Two qubits with XX coupling, and two modes with bond coupling

With Pauli matrices X, Y, Z and untruncated oscillators a and b, in units of a's quantum,
H = 0.25(Z₁ + Z₂) − 0.5X₁X₂ + a†a + 0.5b†b + 0.6X₁X₂(a + a†) + 0.5X₁X₂(b + b†).
Bound the ground energy E from below, by sums of squares and by constraints on the ground state's moments.

Bounds are rounded outwards (lower ones down, upper ones up). Gaps and percentages come from the printed numbers, unless stated otherwise.

H is real and commutes with Z₁Z₂ and the relabelling (2 → 1, 1 → 2). A Ritz state with up to 12 quanta gives E ≤ −1.4246494, which is S ≈ 0.718 below the uncoupled level at −0.707. Dropping the squares A†A with A = 0.6X₁X₂ + a and 0.5A†A with A = X₁X₂ + b leaves −0.86 + 0.25(Z₁ + Z₂) − 0.5X₁X₂, so E ≥ −1.5672, a gap of 0.20 S.

Any other squares A†A may be dropped too, if what remains acts on the qubits alone. Letting A combine a, a†, b, b† and qubit operators of the same symmetry gives −1.4381, closing 91% of that gap. Further terms in A, the best pair first, with the runners-up in brackets:
X₁X₂b and X₁X₂b†: −1.4340, 93% closed (in their place, the pair with Y₁Y₂b would reach about −1.4358 and that with X₁X₂a −1.4367).
X₁X₂a and X₁X₂a†: −1.42490, 99.8% closed (in their place, the pair with Y₁Y₂a would reach about −1.42860 and that with (Z₁a + Z₂a) −1.43393).

Pruned and rounded, such a certificate is H = R + Σ Qᵢⱼvᵢ†vⱼ, with Q positive semidefinite and given by its lower triangle:
v = (Z₁ + Z₂, X₁X₂, i(X₁Y₂ + Y₁X₂), a, a†, b, b†),
Q = [0.058; 0.037, 0.886; −0.062, −0.125, 0.077; −0.021, 0.569, −0.025, 0.991; 0.021, 0.031, −0.025, 0, 0.009; −0.024, 0.471, −0.027, −0.009, 0.003, 0.489; 0.024, 0.029, −0.027, −0.003, 0.009, 0, 0.011].
Expanding reproduces H's terms with oscillators, here up to adjoints and relabelling:
X₁X₂a: 0.569 + 0.031 = 0.6
X₁X₂b: 0.471 + 0.029 = 0.5
a†a: 0.991 + 0.009 = 1
b†b: 0.489 + 0.011 = 0.5
Z₁a: −0.021 + 0.021 = 0
Z₁b: −0.024 + 0.024 = 0
iX₁Y₂a: 0.025 − 0.025 = 0
iX₁Y₂b: 0.027 − 0.027 = 0
ab: −0.003 + 0.003 = 0
b†a: −0.009 + 0.009 = 0
What remains is R = −1.176 − 0.252X₁X₂ − 0.248Y₁Y₂ − 0.27Z₁Z₂, whose lowest eigenvalue gives E ≥ −1.45. This short version closes 82% of the first gap.

Allowing every A that is linear in the oscillators is the same as minimizing ⟨H⟩ over moments of degree 2 with all ⟨A†A⟩ ≥ 0, and gives −1.424718. An eigenstate also has ⟨[H, O]⟩ = 0, which that optimum violates. Of the most violated cases, these four gain most, with shares from unrounded bounds:
[H, Z₁b] = −0.5iY₁X₂ − 0.5Z₁b + iY₁X₂b − 1.2i(Y₁X₂ab + Y₁X₂a†b) − i(Y₁X₂b² + Y₁X₂b†b) has the mean −0.0069. Imposed alone, it closes 10% of what is left.
[H, Z₁a] = −0.6iY₁X₂ − Z₁a + iY₁X₂a − 1.2i(Y₁X₂a² + Y₁X₂a†a) − i(Y₁X₂ab + Y₁X₂b†a) has the mean −0.0062. Imposed alone, it closes 8.8% of what is left.
[H, iX₁Y₂a] = −0.6Z₂ + Z₂a + 0.5(X₁X₂a − Y₁Y₂a) − iX₁Y₂a − 1.2(Z₂a² + Z₂a†a) − Z₂ab − Z₂b†a has the mean 0.0062. Imposed alone, it closes 3.6% of what is left.
[H, X₁X₂ab] = −0.5a − 0.6b − 1.5X₁X₂ab + 0.5i(X₁Y₂ab + Y₁X₂ab) has the mean 0.0028. Imposed alone, it closes 3.0% of what is left.
A ground state has ⟨O†[H, O]⟩ ≥ 0 as well, since O cannot lower its energy. The cases that limit the fourth moments are
O = a²: ⟨1.2X₁X₂a†²a + 2a†²a²⟩ ≤ 0.
O = ab: ⟨0.5X₁X₂a†b†a + 0.6X₁X₂a†b†b + 1.5a†b†ab⟩ ≤ 0.
O = b²: ⟨X₁X₂b†²b + b†²b²⟩ ≤ 0.

In the table O runs over the products whose commutator fits the degree, and ⟨Oᵢ†[H, Oⱼ]⟩ is a positive matrix. A row keeps the bound from a subset of its constraints if that came out higher.
constraints | moments | lower bound | gap/S | time
degree 2: squares | 50 | −1.424718 | 9.6e-5 | 20 ms
and [H, O] | 50 | −1.424679 | 4.1e-5 | 20 ms
and O†[H, O] | 50 | −1.424679* | 4.1e-5 | 80 ms
degree 4: squares alone | 221 | −1.424718 | 9.6e-5 | 0.2 s
and O†[H, O] for O = a², ab, b² | 221 | −1.424668 | 2.6e-5 | 0.2 s
and [H, O] | 221 | −1.4246555 | 8.5e-6 | 0.2 s
and O†[H, O] | 221 | −1.4246507* | 1.8e-6 | 1 s
*Proved, but the solver was too inaccurate to tell whether these constraints give more.
Squares of degree 4 alone gain nothing, as their quartic terms cannot cancel. The solver's residuals are bounded with the ground state's ‖aᵏψ‖ ≤ 0.6ᵏ and ‖bᵏψ‖ ≤ 1, which follow from taking those powers for O. Maximizing ⟨H⟩ under the last row's constraints gives E ≤ −1.4246482 with no trial state.

With ⟨H⟩ held below the Ritz bound, the sixth row encloses these moments of the equal mixture of ground states:
moment | first row's optimum (uncertified) | proved
⟨Z₁⟩ | −0.258 | [−0.2574, −0.2573]
⟨X₁X₂⟩ | 0.959 | [0.9596, 0.9597]
⟨X₁X₂a⟩ | −0.565 | [−0.5653, −0.5652]
⟨X₁X₂b⟩ | −0.933 | [−0.9336, −0.9334]
⟨a²⟩ | 0.339 | [0.3391, 0.3392]
⟨a†a⟩ | 0.334 | [0.3338, 0.3340]
⟨b†b⟩ | 0.923 | [0.9233, 0.9235]